Four estimates tested against bounds for the quantum Fredrickson–Andersen model on a pentagon

The bonds ⟨ij⟩ are 1–2, 1–5, 2–3, 3–4, 4–5. Each site is 0 or 1 (excited, at energy δ), and at least one is excited. A site flips with amplitude −g times its number of excited neighbours. On which side of the lowest eigenvalue E₀ do the usual estimates from three moments of a state φ fall?
  (a) g = 1; δ = 3; φ is built from a configuration of lowest energy
  (b) g = 1; δ = 1; φ is built from a configuration of lowest energy
  (c) g = 3; δ = 4; φ is built from a configuration of lowest energy

Bounds are rounded outwards (lower ones down, upper ones up), while estimates and Ritz values are rounded to the nearest. Percentages come from the rounded numbers as printed.

(a) No off-diagonal element is positive, so by Perron–Frobenius some ground state is nonnegative and has every symmetry. Up to the site permutations (1 2 3 4 5) and (1 2)(3 5), the amplitudes (with their weights) are ψ₁ on 10000 (5), ψ₂ on 11000 (5), ψ₃ on 10100 (5), ψ₄ on 11100 (5), ψ₅ on 11010 (5), ψ₆ on 11110 (5), ψ₇ on 11111 (1). The weight w counts the configurations that share an amplitude. H is symmetric for the squared norm Σ wψ², and ⟨H⟩ = Σ wψ(Hψ)/Σ wψ². On the amplitudes, H acts as
  (Hψ)₁ = 3ψ₁ − 2ψ₂
  (Hψ)₂ = −2ψ₁ + 6ψ₂ − 2ψ₄
  (Hψ)₃ = 6ψ₃ − 2ψ₄ − 2ψ₅
  (Hψ)₄ = −2ψ₂ − 2ψ₃ + 9ψ₄ − 2ψ₆
  (Hψ)₅ = −2ψ₃ + 9ψ₅ − 4ψ₆
  (Hψ)₆ = −2ψ₄ − 4ψ₅ + 12ψ₆ − 2ψ₇
  (Hψ)₇ = −10ψ₆ + 15ψ₇

φ = (1, 0, 0, 0, 0, 0, 0) has Hφ = (3, −2, 0, 0, 0, 0, 0) and H²φ = (13, −18, 0, 4, 0, 0, 0). Its means of H, H² and H³ are 15/5, 65/5, 375/5, so its energy is η = 3, with variance σ² = 4 and third central moment κ = 12. In the span of φ and Hφ, the Ritz values are η + y ± √(y² + σ²) with y = κ/(2σ²), here 9/2 ± √(9/4 + 4) ≈ 2.000, 7.000, and φ's squared overlap with the lower state is p = [1 + y/√(y² + σ²)]/2 ≈ 0.800.

For any positive ψ, the lowest level is a weighted average of the entry-by-entry ratios Hψ/ψ, as the overlap of ψ with that nonnegative ground state shows. So the least ratio is a lower bound (Barta), while ⟨H⟩ is an upper bound. ψ = (55, 33, 10, 14, 7, 7, 6) gives Hψ = (99, 60, 18, 26, 15, 16, 20), with ratios of about 1.8, 1.82, 1.8, 1.86, 2.14, 2.29, 3.33. The least gives E₀ ≥ 9/5 = 1.8, and ⟨H⟩ = (27225 + 9900 + 900 + 1820 + 525 + 560 + 120)/(15125 + 5445 + 500 + 980 + 245 + 245 + 36) ≤ 1.8184.

Hence 1.8 ≤ E₀ ≤ 1.8184, a gap of 1.6% of the trial energy's depth below the best unsymmetrized configuration (at 3). Numerically (uncertified) E₀ ≈ 1.8158, so the lower bound has 86% of the slack.

Set against that enclosure, the estimates from φ (with the Ritz values and p unrounded) are
  Weinstein, η − σ: 1.000, below E₀
  Temple, η − σ²/(β − η) with the upper Ritz value for β: 2.000, above E₀
  Davidson, which multiplies the lower Ritz value's gain on η by 2 − p: 1.800, undecided
  connected moments, η − σ⁴/κ: 1.667, below E₀
Temple's formula has returned the lower Ritz value, an upper bound: it needs a β that is at most the second level.

(b) Now
  (Hψ)₁ = ψ₁ − 2ψ₂
  (Hψ)₂ = −2ψ₁ + 2ψ₂ − 2ψ₄
  (Hψ)₃ = 2ψ₃ − 2ψ₄ − 2ψ₅
  (Hψ)₄ = −2ψ₂ − 2ψ₃ + 3ψ₄ − 2ψ₆
  (Hψ)₅ = −2ψ₃ + 3ψ₅ − 4ψ₆
  (Hψ)₆ = −2ψ₄ − 4ψ₅ + 4ψ₆ − 2ψ₇
  (Hψ)₇ = −10ψ₆ + 5ψ₇

φ = (1, 0, 0, 0, 0, 0, 0) has Hφ = (1, −2, 0, 0, 0, 0, 0) and H²φ = (5, −6, 0, 4, 0, 0, 0). Its means of H, H² and H³ are 5/5, 25/5, 85/5, so η = 1, with σ² = 4 and κ = 4. The Ritz values are 3/2 ± √(1/4 + 4) ≈ −0.562, 3.562, and p ≈ 0.621.

ψ = (7, 14, 26, 28, 38, 45, 56) gives Hψ = (−21, −42, −80, −86, −118, −140, −170), with ratios of about −3, −3, −3.08, −3.07, −3.11, −3.11, −3.04. The least gives E₀ ≥ −28/9 ≥ −3.1112, and ⟨H⟩ = (−735 − 2940 − 10400 − 12040 − 22420 − 31500 − 9520)/(245 + 980 + 3380 + 3920 + 7220 + 10125 + 3136) ≤ −3.0874.

Hence −3.1112 ≤ E₀ ≤ −3.0874, a gap of 0.58% of the trial energy's depth below the best unsymmetrized configuration (at 1). Numerically E₀ ≈ −3.0877, so the lower bound has 99% of the slack.

Set against that enclosure, the estimates from φ (with the Ritz values and p unrounded) are
  Weinstein: −1.000, above E₀
  Temple: −0.562, above E₀
  Davidson: −1.153, above E₀
  connected moments: −3.000, above E₀
Weinstein's interval η ± σ always holds some level, but here not the lowest.

(c) Now
  (Hψ)₁ = 4ψ₁ − 6ψ₂
  (Hψ)₂ = −6ψ₁ + 8ψ₂ − 6ψ₄
  (Hψ)₃ = 8ψ₃ − 6ψ₄ − 6ψ₅
  (Hψ)₄ = −6ψ₂ − 6ψ₃ + 12ψ₄ − 6ψ₆
  (Hψ)₅ = −6ψ₃ + 12ψ₅ − 12ψ₆
  (Hψ)₆ = −6ψ₄ − 12ψ₅ + 16ψ₆ − 6ψ₇
  (Hψ)₇ = −30ψ₆ + 20ψ₇

φ = (1, 0, 0, 0, 0, 0, 0) has Hφ = (4, −6, 0, 0, 0, 0, 0) and H²φ = (52, −72, 0, 36, 0, 0, 0). Its means of H, H² and H³ are 20/5, 260/5, 3200/5, so η = 4, with σ² = 36 and κ = 144. The Ritz values are 6 ± √(4 + 36) ≈ −0.325, 12.325, and p ≈ 0.658.

ψ = (11, 17, 27, 28, 35, 39, 45) gives Hψ = (−58, −98, −162, −162, −210, −234, −270), with ratios of about −5.27, −5.76, −6, −5.79, −6, −6, −6. The least gives E₀ ≥ −6, and ⟨H⟩ = (−3190 − 8330 − 21870 − 22680 − 36750 − 45630 − 12150)/(605 + 1445 + 3645 + 3920 + 6125 + 7605 + 2025) ≤ −5.9361.

Hence −6 ≤ E₀ ≤ −5.9361, a gap of 0.64% of the trial energy's depth below the best unsymmetrized configuration (at 4). Numerically E₀ ≈ −5.9394, so the lower bound has 95% of the slack.

Set against that enclosure, the estimates from φ (with the Ritz values and p unrounded) are
  Weinstein: −2.000, above E₀
  Temple: −0.325, above E₀
  Davidson: −1.803, above E₀
  connected moments: −5.000, above E₀